Free energy of the three-state Potts antiferromagnet on the square lattice

The infinite square lattice has a site at each integer (x,y). Bonds join sites that differ by (1,0) or (0,1). Each site has one of the colours a, b, c, and δᵢⱼ is 1 for equal colours and 0 otherwise. The Boltzmann weight has a factor (1/2)^δᵢⱼ for each bond. Bound κ = lim Z^(1/N), where Z sums these weights on a rectangle of N sites with free boundaries. The free energy per site is −kT ln κ.

Bounds are rounded outwards (lower ones down, upper ones up), and the gaps between them come from the printed numbers.

Let λₙ and μₙ be the growth factors of Z per row on an open strip and on a cylinder, with rows of n sites. Building Z column by column instead uses a matrix S that is symmetric, because the weights are mirror symmetric. Rayleigh's principle for S, with half of a strip as trial vector, gives κ^(n−m) ≥ λₙ/λₘ for odd m < n, and tr Sⁿ gives κⁿ ≤ μₙ for even n (Calkin–Wilf).

Each growth factor is the top eigenvalue of a transfer matrix T. Rows equivalent under spatial symmetry or any permutation of the states form one class. Entry (i, j) sums the weights of all rows of class j that can follow one of class i.

Strip of 1, on a alone: λ₁ = 5/2.
Strip of 2, on aa, ab: 8T = [9 32; 8 34], so λ₂ = (43 + √1649)/16 ≈ 5.2255.
Cylinder of 2, joined both ways round, on aa, ab: 16T = [9 64; 8 68], so μ₂ = (77 + √5529)/32 ≈ 4.7299.
Strip of 3, on aaa, aab, aba, abc: 32T = [17 112 112 96; 14 114 104 112; 14 104 124 112; 12 112 112 116] maps (2, 2, 2, 2) to (674, 688, 708, 704), so 674/2 ≤ 32λ₃ ≤ 708/2. Numerically, λ₃ ≈ 10.924.
Cylinder of 3, on aaa, aab, abc: 64T = [17 336 192; 14 332 224; 12 336 232] maps (45, 47, 48) to (25773, 26986, 27468), so 27468/48 ≤ 64μ₃ ≤ 26986/47. Numerically, μ₃ ≈ 8.9589.
Strip of 4, on aaaa, aaab, aaba, aabb, aabc, abab, abac, abba, abbc, abca: 128T = [33 208 416 96 320 384 640 192 160 320; 26 206 352 92 360 368 720 184 200 320; 26 176 412 92 360 368 720 184 160 400; 24 184 368 114 416 320 704 160 176 352; 20 180 360 104 404 352 736 176 184 368; 24 184 368 80 352 456 832 160 176 352; 20 180 360 88 368 416 808 176 184 368; 24 184 368 80 352 320 704 228 208 416; 20 200 320 88 368 352 736 208 212 384; 20 160 400 88 368 352 736 208 192 424] maps (2, 2, 2, 2, 2, 2, 2, 2, 2, 2) to (5538, 5656, 5796, 5636, 5768, 5968, 5936, 5768, 5776, 5896), so 5538/2 ≤ 128λ₄ ≤ 5968/2. Numerically, λ₄ ≈ 22.835.
Cylinder of 4, on aaaa, aaab, aabb, aabc, abab, abac: 256T = [33 832 384 1280 768 1280; 26 764 368 1440 736 1440; 24 736 388 1536 640 1408; 20 720 384 1544 704 1472; 24 736 320 1408 912 1664; 20 720 352 1472 832 1616], so μ₄ ≈ 19.186.

Each eigenvalue lies between a Rayleigh quotient and the largest ratio (Tv)ᵢ/vᵢ of a positive vector (Collatz–Wielandt), and what follows uses those enclosures unrounded, or the exact values. The table takes the best m, and gives the least gap so far in ln κ over the estimated entropy, Δ ≈ 1.00 per site.
n | m | κ ≥ | κ ≤ | gap/Δ | time
2 | 1 | 2.0901 | 2.1749 | 4.0% | <0.01 s
3 | 1 | 2.0903 | – | 4.0% | <0.01 s
4 | 3 | 2.0904 | 2.0929 | 0.12% | <0.01 s
5 | 3 | 2.0904 | – | 0.12% | <0.01 s
6 | 5 | 2.09043 | 2.09055 | 0.0057% | 0.02 s
7 | 5 | 2.09043 | – | 0.0057% | 0.01 s
8 | 7 | 2.0904368 | 2.0904430 | 0.00030% | 0.1 s
9 | 7 | 2.0904368 | – | 0.00030% | 0.1 s
10 | 9 | 2.09043681 | 2.09043720 | 1.9×10⁻⁵% | 1 s
11 | 9 | 2.090436810 | – | 1.9×10⁻⁵% | 1 s
12 | 11 | 2.090436810 | 2.090436836 | 1.2×10⁻⁶% | 14 s

Parity matters here: μ₃^(1/3) = 2.077 is below κ.

Altogether 0.737373044 ≤ ln κ ≤ 0.737373057. With all weights raised to the powers 1 ∓ 0.0005, μ₁₂ gives κ ≤ 2.090714561 and κ ≤ 2.090159243. As ln κ is convex in that power, chords to κ ≥ 2.090436810 bound its slope, the mean log weight per site: −0.26572 ≤ ⟨ln w⟩ ≤ −0.26557. So the entropy has 1.00294 ≤ ln κ − ⟨ln w⟩ ≤ 1.00310.